Stretching zero-point energy of O-methyl thioformate

Consider the 7 bonds of O-methyl thioformate (SMILES COC=S), with the dihedral S–C–O–C near 180°, leaving out all other motion: 1 is C–S (1.622 Å, a = 1.81 Å⁻¹); 2 is C–O (1.331 Å, a = 2.24 Å⁻¹); 3 is C–O (1.427 Å, a = 2.03 Å⁻¹); 4 is C–H (1.107 Å, a = 1.98 Å⁻¹); 5 and 6 are C–H (1.103 Å, a = 1.95 Å⁻¹); 7 is C–H (1.097 Å, a = 1.92 Å⁻¹). With Δrᵢ a bond's extension and aᵢ its Morse parameter, let xᵢ = aᵢΔrᵢ ∈ ℝ, pᵢ = −i∂/∂xᵢ and yᵢ = 1 − exp(−xᵢ). Wilson's kinetic matrix and B3LYP/def2-SVP force constants, rounded and without couplings under 0.4%, give symmetric matrices g and f. In cm⁻¹, H = p·gp + y·fy, with

p·gp = 6.33p₁² + 12.3p₂² + 10.1p₃² + 71.1p₄² + 68.9(p₅² + p₆²) + 66.8p₇² − 6.4p₁p₂ − 5.4p₁p₄ − 4.5p₂p₃ − 5p₂p₄ − 4(p₃p₅ + p₃p₆) − 3.1p₃p₇ − 3.6p₅p₆ − 3.5(p₅p₇ + p₆p₇),
y·fy = 51100y₁² + 35600y₂² + 31400y₃² + 32800y₄² + 34600(y₅² + y₆²) + 37400y₇² + 11000y₁y₂ − 770y₁y₃ + 2200y₁y₄ + 3200y₂y₃ + 2500y₂y₄ − 570(y₂y₅ + y₂y₆) − 310y₂y₇ + 2400(y₃y₅ + y₃y₆) + 1600y₃y₇ + 350y₅y₆ + 330(y₅y₇ + y₆y₇).

Bound its lowest eigenvalue E. All claims are about this model, not about experiment.

Bounds, including any figure marked "at least", are rounded outwards (lower ones down, upper ones up); within lower bounds, ε and d·η/2 are rounded up, and the bonds' energies down. The percentages below come from the printed numbers.

Uncoupled, each bond would be a Morse oscillator with energy √(gᵢᵢfᵢᵢ) − gᵢᵢ/4, in all 567.156 + 658.650 + 560.627 + 1509.340 + 2·1526.776 + 1563.907 = 7913.232. Since |2gᵢⱼpᵢpⱼ| ≤ ε(gᵢᵢpᵢ² + gⱼⱼpⱼ²) for ε = |gᵢⱼ|/√(gᵢᵢgⱼⱼ), and likewise for f, paying for the cross terms leaves the shares (0.509, 0.35, 0.586, 0.787, 0.871, 0.871, 0.888) of the gᵢᵢ and (0.834, 0.763, 0.844, 0.936, 0.943, 0.943, 0.961) of the fᵢᵢ. So E ≥ 369.75 + 340.88 + 394.56 + 1296.69 + 2·1384.3 + 1445.3 = 6615.78, and with one quantum in bond 2 the next level is at least 7291.09.

Completing a square with any vector field F(x) gives p·gp ≥ div F − F·g⁻¹F. Take F = N(y − η) for a matrix N with diagonal d, so that div F = Σdᵢ(1 − yᵢ), and put η = f⁻¹d/2. What remains is a quadratic form, and

E ≥ tr N − d·η/2 whenever f − Nᵀg⁻¹N ⪰ 0.

For N = diag(404.1, 453.5, 435.5, 1418.3, 1475.3, 1475.3, 1517.3) that matrix has the pivots 20300, 14100, 10200, 1480, 2410, 1780, 0.634, and E ≥ 7179.3 − 64.11. The choice N = √(gf) makes the matrix vanish. Its trace is half the sum of the harmonic frequencies 957.9, 1124.6, 1379.4, 3031.7, 3052.6, 3120.2, 3178.6, which before their rounding is at least 7922.45. It has d = (543.32, 636.32, 552.66, 1524.52, 1542.89, 1542.89, 1579.84) and η = (0.00405, 0.00767, 0.00625, 0.0228, 0.0219, 0.0219, 0.0208), whose unrounded values give d·η/2 ≤ 72.95.

From above, take the product of exp(−bᵢ(1 − mᵢ)xᵢ + bᵢyᵢ), with b = (89.85, 53.8, 55.76, 21.48, 22.41, 22.41, 23.66) and means ⟨y⟩ = m = (0.00426, 0.00799, 0.0064, 0.0228, 0.0219, 0.0219, 0.0208). Its energy is 3921.42 (kinetic) + 3921.28 (variances) + 73.20 (m·fm). Ritz's method multiplies it by polynomials in y. Each distance below is to the best opposite bound, 7849.50 or 7849.75, relative to the anharmonic correction 72.95.

method | bound | distance | time
N diagonal | ≥ 7115.19 | 1010% | 30 ms
N on bonds that meet (27 entries) | ≥ 7822.4 | 37% | 60 ms
N full (49 entries) | ≥ 7849.50 | 0.34% | 30 ms
degree 0 (1 function) | ≤ 7915.9 | 91% | 40 ms
degree 2 (36 functions) | ≤ 7853.4 | 5.3% | 60 ms
degree 4 (330 functions) | ≤ 7849.96 | 0.63% | 70 ms
degree 6 (1716 functions) | ≤ 7849.76 | 0.36% | 100 ms
degree 8 (6435 functions) | ≤ 7849.75 | 0.34% | 300 ms

Temple's inequality cannot start, since 7291.09 is 559 below the trial energy. So 7849.50 ≤ E ≤ 7849.75 for O-methyl thioformate, and the uncoupled value is too high by at least 63.

Forcing some entries of N to zero, and maximizing its trace again, shows what the 5 kinds of pair with the largest |NᵢⱼNⱼᵢ| are worth; the loss is the fall in the lower bound. Couplings are relative to the geometric mean of the diagonal, and the correlation of the y's is the Ritz state's.

pairs | bonds | in g | in f | correlation | loss
(1,2) | C–S, C–O | −0.363 | 0.129 | −0.253 | 150
(2,3) | C–O, C–O | −0.202 | 0.048 | −0.129 | 81
(1,4) | C–S, C–H | −0.127 | 0.027 | −0.067 | 87
(5,7) (6,7) | C–H, C–H | −0.026 | 0.005 | −0.015 | 47
(5,6) | C–H, C–H | −0.026 | 0.005 | −0.015 | 33

For other masses, recalculate the full N, and the Ritz value at degree 8 with b and m adapted to the new g. A deuteron on bond 4 makes g₄₄ = 38.34 and 7446.06 ≤ E ≤ 7446.32. A deuteron on bond 5 makes g₅₅ = 37.12 and 7445.07 ≤ E ≤ 7445.31. A deuteron on bond 7 makes g₇₇ = 35.99 and 7435.58 ≤ E ≤ 7435.83. In this model deuterium therefore prefers bond 7 (C–H), by at least 9.2 cm⁻¹.

Gaps and ratios use the printed bounds unless stated. Intermediate decimals and uncertified values are each rounded from full precision. The final lower bound is that of the full N, kept to eight decimals.